Is there a gap in a qubit chain with the moves 010 ↔ 100 and 011 ↔ 101?

Each site of an infinite chain has the states |0⟩, |1⟩, and H = Σhᵢ, where hᵢ acts on 3 consecutive sites as P₁ + P₂ + (1/2)P₃, with orthogonal projectors on
P₁: |010⟩ − |100⟩
P₂: 3|011⟩ − |101⟩
P₃: the span of |001⟩, |110⟩, |111⟩
Bound Δ, the infimum of the positive spectrum over all finite defects and domain walls between zero-energy states.

All bounds are rounded outwards (lower ones down, upper ones up). The percentage width comes from the printed bounds, as does the percentage after “at least”, which is rounded down.

The moves conserve the count N(1). Up to period 3, the repeating pattern on which no term acts is 0.

Upper bounds. H maps a finite defect in such patterns only to other shapes and positions of it, and any positive level among these is at least Δ (z is the Bloch phase per step, tried at ±1). A search of hundreds of defects for low levels gave this example:
- …000 1 000… only hops, in steps of 1. On it 2H = 3 − z − z⁻¹. At z = 1 this is 1/2.

On 4 sites, h₁+h₂ splits the strings on which it acts into connected classes:
0001: 1/2
0010 0100 1000: [[2,−1,0], [−1,2,−1], [0,−1,1]]/2, characteristic polynomial 8x³ − 20x² + 12x − 1, eigenvalues 0.0990, 0.777, 1.62
0011 0101 1001 (and 1 more with this spectrum): [[14,−3,0], [−3,6,−5], [0,−5,10]]/10, characteristic polynomial 10x³ − 30x² + 25x − 4, eigenvalues 0.209, 1.22, 1.57
0111 1011 1101: [[14,−3,0], [−3,10,−3], [0,−3,6]]/10, characteristic polynomial (x − 1)(50x² − 100x + 33), eigenvalues (10 − √34)/10, 1, (10 + √34)/10
1110 (and 1 more with this spectrum): 1

On 5 sites, h₁+h₂+h₃ has these lowest classes:
00001: 1/2
00010 00100 01000 10000: [[2,−1,0,0], [−1,3,−1,0], [0,−1,2,−1], [0,0,−1,1]]/2, characteristic polynomial 16x⁴ − 64x³ + 80x² − 34x + 3, eigenvalues 0.118, 0.653, 1.20, 2.03
00011 00101 01001 10001: [[14,−3,0,0], [−3,11,−5,0], [0,−5,15,−5], [0,0,−5,10]]/10, characteristic polynomial (2x − 1)(2x − 3)(20x² − 60x + 39), eigenvalues 1/2, (15 − √30)/10, 3/2, (15 + √30)/10
00110 01010 01100 10010 10100 11000: [[19,−3,0,0,0,0], [−3,11,−5,−5,0,0], [0,−5,19,0,−3,0], [0,−5,0,15,−5,0], [0,0,−3,−5,11,−5], [0,0,0,0,−5,10]]/10, characteristic polynomial 800x⁶ − 6800x⁵ + 22800x⁴ − 38060x³ + 32622x² − 13116x + 1817, eigenvalues 0.278, 0.716, 1.38, 1.76, …
00111 01011 01101 10011 10101 11001: [[19,−3,0,0,0,0], [−3,15,−3,−5,0,0], [0,−3,15,0,−3,0], [0,−5,0,19,−3,0], [0,0,−3,−3,7,−5], [0,0,0,0,−5,15]]/10, eigenvalues 0.321, 1.03, 1.57, 1.74, …
01110 10110 11010 11100: [[19,−3,0,0], [−3,15,−3,0], [0,−3,11,−5], [0,0,−5,15]]/10, characteristic polynomial 400x⁴ − 2400x³ + 5164x² − 4652x + 1443, eigenvalues 0.676, 1.37, 1.85, 2.10

A short certificate, checked exactly, is M = 0.3{h₁,h₂} + 0.7{h₂,h₃} + {h₁,h₃} + ΣᵢΣ_P aᵢ(P) g(P) Pᵢ ≥ 0, where h = Σg(P) P:
projector | g | a₁, a₂, a₃ | g − Σa
P₁ | 1 | 0.13, 0.38, 0.3 | 0.19
P₂ | 1 | 0.02, 0.98, −0.19 | 0.19
P₃ | 1/2 | 0.14, 0.16, 0.01 | 0.19
The anticommutators have total weight 1 at each distance up to 2, as in H², and farther terms commute and have products ≥ 0. So the translates of M add up to at most H² − 0.19H, and Δ ≥ 0.19.

Lower bounds. Let εₘ be the least nonzero level of m consecutive terms with open ends. Terms more than 2 apart commute, so their products are ≥ 0, and ‖h‖ ≤ 1. Squaring the block and adding its translates, as Knabe did, then gives Δ ≥ (mεₘ − 2²)/(m − 2), which no length below makes positive. More flexibly, a semidefinite program makes Σᵢⱼhᵢhⱼ/(m − |i − j|) − γΣhᵢ/m + Y⊗1 − 1⊗Y ≥ 0 on the block, where Y acts on the excited states of m − 1 terms, within each class of strings that they connect. Over all translates Y cancels and only distant products are missing, so H² ≥ γH and Δ ≥ γ.
m | largest matrix | εₘ ≥ | in the class of | unknowns in Y | γ | seconds
3 | 6 | 0.1179 | 00010 | 27 | 0.499999 | 0.03
4 | 10 | 0.1217 | 000010 | – | not run | <0.01
5 | 20 | 0.1224 | 0000010 | – | not run | <0.01
6 | 35 | 0.1225 | 00000010 | – | not run | 0.01
7 | 70 | 0.1225 | 000000010 | – | not run | 0.03
8 | 126 | 0.1225 | 0000000010 | – | not run | 0.06
9 | 252 | 0.1225 | 00000000010 | – | not run | 0.3

What mattered at m = 3. Each version of that inequality is limited by a worst block state (uncertified), whose products at distance 0, 1, … add up to about the best γ, in units of its energy. With Y = 0 it has 41, 57, 2% of its energy on successive terms, whereas Y forces equal shares.
version | % of its energy in the leading parts of h | products by distance | γ
Y = 0 | P₁: 75, P₃: 25 | 0.875, −1.167, 0.184 | none
full | P₃: 100 | 0.500, ≈0, ≈0 | 0.499999

So 0.499999 ≤ Δ ≤ 1/2, a width of under 0.001% of the upper bound. The level ε₉ ≤ 0.1226, with 40, 49, 9, 2, <1, <1, ≈0, ≈0, ≈0% of its energy on successive terms, lies at least 75% below Δ: the ends put it inside the bulk gap.